Slicing a valley into transverse oscillators

A particle in two dimensions has H = −∇² + V with V = 4x² + 16x²y² (ħ²/2m = 1). E₀ is its lowest energy. Bound E₀ from below by solving for y at fixed x, and from above by a trial state.

Bounds are rounded outwards (lower ones down, upper ones up). Gaps and percentages come from the rounded numbers as printed.

At fixed x the y oscillator has energy at least 4|x|. So E₀ is at least the lowest level of a particle on the line, for which now V = 4x² + 4x on x > 0, reflected evenly. Its ground state is even, so work on x > 0. For real W(x), integrating ‖ψ′ + Wψ‖² by parts gives H = A†A + U, with A = d/dx + W and U = V + W′ − W² (W(0) = 0 leaves no boundary term). As A†A ≥ 0, E₀ ≥ inf U, and a number lies under U if the difference can be written with no negative term.

With W = ax, U = (4 − a²)x² + 4x + a, and inf U is largest near a = 2.00. For W = 2x,
  W′ = 2 and W² = 4x²
  U = 4x + 2
  U − 2 = 4x ≥ 0
so E₀ ≥ 2.

Upper bound, in the plane. Under ψ², let x and y be independent Gaussians with variances α and β, and means 0. The Gaussian has ⟨H⟩ = 1/(4α) + 1/(4β) + 4α + 16αβ, and α = 1/6 and β = 1/3 give E₀ ≤ 3/2 + 3/4 + 2/3 + 8/9 = 137/36 < 3.81.

So 2.00 ≤ E₀ ≤ 3.81, a gap of 49% of the zero-point energy. Numerically (uncertified) E₀ ≈ 3.681. On the same scale the lower bound misses it by 46%, and the upper by 3.5%. The problem on the line has its level near 3.458, so slicing causes 13% of the best lower bound's miss.